A two-dimensional exciton on an ionized donor in a cavity of radius 3: a lower bound from the local energy, built term by term

Particles 1 and 2 move in the xy plane with masses 1 and 1 and charges −1 and 1, around a fixed particle 3 of charge 1. The distances of 1 and 2 from 3 are a and b, and from each other u. Throughout, ∇² stands for Σ∇ᵢ²/mᵢ and ∇f·∇g for Σ∇ᵢf·∇ᵢg/mᵢ, summed over the moving particles. A hard wall confines them to a ≤ 3 and b ≤ 3. E is the ground-state energy. In units with ħ = 1, in which the Coulomb energy of unit charges at unit distance is 1,
  H = −∇²/2 + V, with V = −1/a + 1/b − 1/u.
A large variational calculation gives E ≈ −1.7800 (computed). The task is to prove a lower bound without a basis set.

The configurations are |a − b| ≤ u ≤ a + b, with a ≤ 3 and b ≤ 3. The cosines of the triangle's angles at 1, 2 and 3 are c₁ = (a² + u² − b²)/(2au), c₂ = (b² + u² − a²)/(2bu) and c = (a² + b² − u²)/(2ab). The lowest state is unique and has no nodes, so it is a function of a, b and u. With Δ = ∇²,
  |∇a|² = 1, |∇b|² = 1, |∇u|² = 2, ∇a·∇b = 0, ∇a·∇u = c₁, ∇b·∇u = c₂, Δa = 1/a, Δb = 1/b, Δu = 2/u.

The local energy of φ = exp(−S) is
  W = Hφ/φ = V + ΔS/2 − |∇S|²/2.
For any state ψ of this form, integration by parts gives ⟨ψ|H − W|ψ⟩ = ∫|∇ψ − ψ∇φ/φ|²/2 ≥ 0, so E ≥ inf W (Barta's inequality). Here S must be finite inside the region. It may have cusps, but no kink across a surface, which would add a delta function to W. W is concave in the coefficients of S, so optimizing them is a convex problem with one constraint for each configuration, and only a few constraints are active. Adding a multiple of f to S changes W at the rate Δf/2 − ∇S·∇f. It can raise the best bound by at most its coefficient times the sum of these rates, weighted by the active constraints' Lagrange multipliers. Limits are for ε → 0⁺. Where W diverges, the constraint is that its leading coefficient is not negative, and the rates are those of that coefficient. The rates use the printed coefficients. Multipliers and optimized values are only computed. The multipliers add up to 1, apart from those where W diverges, and negligible ones are left out. “Proved” means that W ≥ the bound, with its denominators cleared, was verified rigorously for all configurations by Bernstein subdivision. Proved bounds are rounded down, and the gaps and their percentages come from the bounds and E as printed.

Start with S = αa + βb + γu + δ ln(9 − a²) + η ln(9 − b²), for which
  W = (α − 2)/(2a) + (β + 2)/(2b) + (γ − 1)/u − γ² − 2δ/(9 − a²) − 2δa²/(9 − a²)² − 2η/(9 − b²) − 2ηb²/(9 − b²)² − (α − 2δa/(9 − a²))²/2 − (β − 2ηb/(9 − b²))²/2 − γc₁(α − 2δa/(9 − a²)) − γc₂(β − 2ηb/(9 − b²)).
With η = −0.7, δ = 0, γ = 1, β = −0.4 and α = 2, E ≥ −4.4 is proved, which leaves a gap of 2.6 to the computed E.
At the optimum, the active constraints are:
  (1) a = 2.42, b = 2.34, u = 4.76 (in line on opposite sides of 3): multiplier 0.53
  (2) a = 2.52, b = 1.22, u = 1.3 (in line on the same side of 3): multiplier 0.45
  (3) a = 2.95, b = 0.95, u = 2 (in line on the same side of 3): multiplier 0.02
  (4) a = ε, b = 0.5 + ε, u = 0.5 (particle 1 at 3, in line on the same side of 3): εW → α/2 − 1, multiplier 5.6
  (5) a = 1, b = 1, u = ε (particles 1 and 2 together): εW → γ − 1, multiplier 3.9
  (6) a = 3 − ε, b = 3 − 2ε, u = ε (particles 1 and 2 together, both at the wall): ε²W → −δ²/2 − η²/8 − δ/2 − η/8, multiplier 0.12
Constraint (1) lies on a = b + ℓ, u = 2b + ℓ for some ℓ, where
  W = (β + 2)/(2b) + (γ − 1)/(2b + ℓ) − 2δ/((3 + b + ℓ)(3 − b − ℓ)) − 2δ(b + ℓ)²/((3 + b + ℓ)²(3 − b − ℓ)²) − 2η/(9 − b²) − 2ηb²/(9 − b²)² + (α − 2)/(2(b + ℓ)) − (α + γ − 2δ(b + ℓ)/((3 + b + ℓ)(3 − b − ℓ)))²/2 − (β + γ − 2ηb/(9 − b²))²/2.

Each new term comes from a scan of simple ones, with constants sized from the variational wave function. Every candidate in turn is added, with all the coefficients roughly optimized, and one is picked by how much of the gap it closes, with a penalty for a long Δf. The other candidates shown are sampled afterwards, favouring those that gain, but leaving out any that beat it or nearly tie. Pairs of the candidates shown are tried too, though some may be skipped. A pair is kept only if it looks clearly better than those tried that include the term picked and have no tiny coefficient. The search also tries dropping a term that it added earlier, or changing any constant in it. These tries are reported only when they are adopted.

Round 1. About 190 candidates are tried for a term ζf, including these:
  f = a²u², Δf = 8a² + 4u² + 8auc₁.
  f = ln(10 + b² + u²), Δf = 4(30 + a² + b²)/(10 + b² + u²)².
  f = ln(10 + a² + u²), Δf = 4(30 + a² + b²)/(10 + a² + u²)².
  f = a⁴, Δf = 16a².
  f = (a − b)/(5 + a + b), Δf = −(25 + 15a + 15b + 2a² + 2b²)(a − b)/(ab(5 + a + b)³).
With all the coefficients optimized again:
  f | rates at (1), (2), (3), (4), (5), (6) | weighted sum | best ζ | bound
  a²u² | −470, −53, −150, 0, 0, 0 | −280 | no gain (meaning under about 1% of what is left to gain)
  ln(10 + b² + u²) | −1.3, −0.17, −0.62, 0, 0, 0 | −0.78 | −1.8 | −4.03
  ln(10 + a² + u²) | −1.4, −1.2, −1.4, 0, 0, 0 | −1.3 | −4.6 | −3.03
  a⁴ | −120, −140, −240, 0, 0, 0 | −130 | −0.043 | −4.23
  (a − b)/(5 + a + b) | −0.15, −0.48, −0.48, 0.099, 0, 0 | 0.25 | no gain
Keep ln(10 + a² + u²), so that S = αa + βb + γu + δ ln(9 − a²) + η ln(9 − b²) + ζ ln(10 + a² + u²).
With ζ = −4.7, η = −0.8, δ = −0.7, γ = 1.1, β = 0.4 and α = 2.2, E ≥ −3.08 is proved, which leaves a gap of 1.3.
At the optimum, the active constraints are:
  (1) a = 0.14, b = 0.64, u = 0.78 (in line on opposite sides of 3): multiplier 0.62
  (2) a = 0.95, b = 0.81, u = 0.14 (in line on the same side of 3): multiplier 0.31
  (3) a = 0.33, b = 2.13, u = 1.8 (in line on the same side of 3): multiplier 0.05
  (4) a = 2.34, b = 2.77, u = 0.43 (in line on the same side of 3): multiplier 0.02

Round 2. About 190 candidates are tried for a term κf, including these:
  f = au/(2 + a + u), Δf = 2a/(u(2 + a + u)) + u/(a(2 + a + u)) + 2c₁/(2 + a + u) − 2a(3 + c₁)/(2 + a + u)² − u(3 + 2c₁)/(2 + a + u)² + 2au(3 + 2c₁)/(2 + a + u)³.
  f = au/(5 + a + u), Δf = 2a/(u(5 + a + u)) + u/(a(5 + a + u)) + 2c₁/(5 + a + u) − 2a(3 + c₁)/(5 + a + u)² − u(3 + 2c₁)/(5 + a + u)² + 2au(3 + 2c₁)/(5 + a + u)³.
  f = ln(2 + b²), Δf = 8/(2 + b²)².
  f = au/(a + b + u), Δf = (a⁴ + 2a³b − 2a³u + 2a²b² − 2ab²u − b⁴ + 2b²u² + bu³)/(abu(a + b + u)²).
With all the coefficients optimized again:
  f | rates at (1), (2), (3), (4) | weighted sum | best κ | bound
  au/(2 + a + u) | 0.33, 1.2, −0.44, −0.95 | 0.54 | 0.78 | −2.81
  au/(5 + a + u) | 0.21, 0.68, −0.25, −0.58 | 0.32 | 1.4 | −2.78
  ln(2 + b²) | 0.20, 0.83, −0.56, −2.6 | 0.30 | 2.3 | −2.67
  au/(a + b + u) | 0.39, 1.8, −0.40, −0.73 | 0.77 | 0.92 | −2.41
Keep au/(a + b + u), so that S = αa + βb + γu + δ ln(9 − a²) + η ln(9 − b²) + ζ ln(10 + a² + u²) + κau/(a + b + u).
With κ = 0.9, ζ = −2.2, η = −0.8, δ = −0.3, γ = 0.64, β = 0.3 and α = 1.73, E ≥ −2.43 is proved, which leaves a gap of 0.65.
At the optimum, the active constraints are:
  (1) a = 0.218, b = 0.897, u = 0.996 (111° apart as seen from 3): multiplier 0.84
  (2) a = 1.13, b = 0.95, u = 0.22 (7° apart as seen from 3): multiplier 0.12
  (3) a = 2.7, b = 2.4, u = 5.1 (in line on opposite sides of 3): multiplier 0.02
  (4) a = 2.4, b = 2.76, u = 0.36 (in line on the same side of 3): multiplier 0.02
  (5) a = ε, b = 1.5ε, u = 0.5ε (both at 3, in line on the same side of 3): εW → α/2 + β/3 + 2γ + κ/9 − 7/3, multiplier 0.4

Round 3. About 190 candidates are tried for a term νf, including these:
  f = bu/(3 + b + u)², Δf = 2b/(u(3 + b + u)²) + u/(b(3 + b + u)²) + 2c₂/(3 + b + u)² − 4b(3 + c₂)/(3 + b + u)³ − 2u(3 + 2c₂)/(3 + b + u)³ + 6bu(3 + 2c₂)/(3 + b + u)⁴.
  f = ab/(a + b), Δf = a/(b(a + b)) + b/(a(a + b)) − 3a/(a + b)² − 3b/(a + b)² + 4ab/(a + b)³.
  f = ln(0.5 + u), Δf = 4/(u(1 + 2u)²).
  f = (a − b)/(1 + u), Δf = 1/(a(1 + u)) − 1/(b(1 + u)) − 2(a − b)/(u(1 + u)²) + 2(c₂ − c₁)/(1 + u)² + 4(a − b)/(1 + u)³.
  f = (a − b)/(3 + u), Δf = 1/(a(3 + u)) − 1/(b(3 + u)) − 2(a − b)/(u(3 + u)²) + 2(c₂ − c₁)/(3 + u)² + 4(a − b)/(3 + u)³.
  f = ab/(2 + a + b)², Δf = a/(b(2 + a + b)²) + b/(a(2 + a + b)²) − 6a/(2 + a + b)³ − 6b/(2 + a + b)³ + 12ab/(2 + a + b)⁴.
  f = ab/(1 + a + b + u), Δf = a/(b(1 + a + b + u)) + b/(a(1 + a + b + u)) − a(3 + 2c₂)/(1 + a + b + u)² − 2ab/(u(1 + a + b + u)²) − b(3 + 2c₁)/(1 + a + b + u)² + 4ab(2 + c₁ + c₂)/(1 + a + b + u)³.
With all the coefficients optimized again:
  f | rates at (1), (2), (3), (4), (5) | weighted sum | best ν | bound
  bu/(3 + b + u)² | −0.044, 0.017, −0.044, −0.11, 0 | −0.038 | −1.9 | −2.37
  ab/(a + b) | −0.56, −0.37, −1.1, −1.1, 0.025 | −0.55 | −0.42 | −2.26
  ln(0.5 + u) | −1.2, 0.54, −0.82, −2.5, 4 | 0.59 | 0.087 | −2.38
  (a − b)/(1 + u) | −0.12, −3.3, −0.19, 3.4, 0.17 | −0.36 | −0.18 | −2.37
  (a − b)/(3 + u) | 0.023, −0.99, −0.15, 1.2, 0.056 | −0.056 | −1.2 | −2.37
  ab/(2 + a + b)² | −0.055, −0.054, −0.069, −0.066, 0 | −0.055 | −3.6 | −2.29
  ab/(1 + a + b + u) | −0.10, −0.37, −0.54, −0.87, 0 | −0.16 | −0.73 | −2.34
Keep ab/(a + b), so that S = αa + βb + γu + δ ln(9 − a²) + η ln(9 − b²) + ζ ln(10 + a² + u²) + κau/(a + b + u) + νab/(a + b).
With ν = −0.4, κ = 1.2, ζ = −1.8, η = −0.68, δ = 0, γ = 0.58, β = 0.457 and α = 1.81, E ≥ −2.29 is proved, which leaves a gap of 0.51.
At the optimum, the active constraints are:
  (1) a = 0.199, b = 1.154, u = 1.229 (108° apart as seen from 3): multiplier 0.43
  (2) a = 1.18, b = 0.96, u = 0.39 (17° apart as seen from 3): multiplier 0.44
  (3) a = 0.086, b = 1.816, u = 1.73 (in line on the same side of 3): multiplier 0.1
  (4) a = 2.37, b = 2.7, u = 0.33 (in line on the same side of 3): multiplier 0.03
  (5) a = ε, b = 1.7ε, u = 0.7ε (both at 3, in line on the same side of 3): the coefficient of 1/ε in W, multiplier 0.32
  (6) a = 3 − ε, b = 0.5 − ε, u = 3 (particle 1 at the wall, 85° apart as seen from 3): ε²W → −δ²/2 − δ/2, multiplier 0.062

Round 4. About 180 candidates are tried for a term τf, including these:
  f = (u − a)³/(1 + b)², Δf = −3(u − a)²/(a(1 + b)²) + 6(u − a)²/(u(1 + b)²) + 6(3 − 2c₁)(u − a)/(1 + b)² − 2(u − a)³/(b(1 + b)³) − 12c₂(u − a)²/(1 + b)³ + 6(u − a)³/(1 + b)⁴.
  f = u², Δf = 8.
  f = b(u − a)/(0.5 + a + u).
  f = bu/(b + u), Δf = −(2a²bu − 2b⁴ − bu³ − u⁴)/(bu(b + u)³).
  f = u(a − b)/(5 + a + b), Δf = 2(a − b)/(u(5 + a + b)) + 2(c₁ − c₂)/(5 + a + b) + u/(a(5 + a + b)) − u/(b(5 + a + b)) − 2(a − b)(c₁ + c₂)/(5 + a + b)² − u(a − b)/(a(5 + a + b)²) − u(a − b)/(b(5 + a + b)²) + 4u(a − b)/(5 + a + b)³.
  f = ab/(10 + a + b + u), Δf = a/(b(10 + a + b + u)) + b/(a(10 + a + b + u)) − a(3 + 2c₂)/(10 + a + b + u)² − 2ab/(u(10 + a + b + u)²) − b(3 + 2c₁)/(10 + a + b + u)² + 4ab(2 + c₁ + c₂)/(10 + a + b + u)³.
With all the coefficients optimized again:
  f | rates at (1), (2), (3), (4), (5), (6) | weighted sum | best τ | bound
  (u − a)³/(1 + b)² | −0.068, −0.080, 0.32, −4.2, 0, 0 | −0.16 | no gain
  u² | −0.86, 1.9, 7.0, 1.8, 0, 0 | 1.2 | 0.0096 | −2.26
  b(u − a)/(0.5 + a + u) | −0.36, −0.67, −5.4, 1.8, 0, 0 | −0.94 | −0.032 | −2.26
  bu/(b + u) | −0.49, −0.96, 0.14, −0.71, 0.46, 0 | −0.49 | −0.35 | −2.15
  u(a − b)/(5 + a + b) | 0.28, 0.034, 0.70, −0.085, 0, 0 | 0.20 | 0.23 | −2.25
  ab/(10 + a + b + u) | 0.021, −0.083, 0.52, −0.42, 0, 0 | 0.012 | no gain
Keep bu/(b + u), so that S = αa + βb + γu + δ ln(9 − a²) + η ln(9 − b²) + ζ ln(10 + a² + u²) + κau/(a + b + u) + νab/(a + b) + τbu/(b + u).
With τ = −0.35, ν = −0.54, κ = 1.3, ζ = −2.1, η = −0.8, δ = −0.07, γ = 0.71, β = 0.31 and α = 1.89, E ≥ −2.16 is proved, which leaves a gap of 0.38.

So far, S = 1.89a + 0.31b + 0.71u − 0.07 ln(9 − a²) − 0.8 ln(9 − b²) − 2.1 ln(10 + a² + u²) + 1.3au/(a + b + u) − 0.54ab/(a + b) − 0.35bu/(b + u)
gives E ≥ −2.16. The gap is 15% of the first one. Optimized, all the terms give −2.15, and leaving out one that was added earlier would give:
  without ln(10 + a² + u²): −3.52
  without au/(a + b + u): −2.82
  without ab/(a + b): −2.41

The search went further. Those steps are left out, as each gained little or was not proved, but they did lead to a better bound. The best one proved is E ≥ −2.13, which leaves a gap of 0.35, and comes from
  S = 1.9a + 0.23b + 0.75u − 0.02 ln(9 − a²) − 0.8 ln(9 − b²) − 1.94 ln(10 + a² + u²) + 1.2au/(a + b + u) − 0.5ab/(a + b) − 0.35bu/(b + u) − 0.08 ln(1 + a² + u²).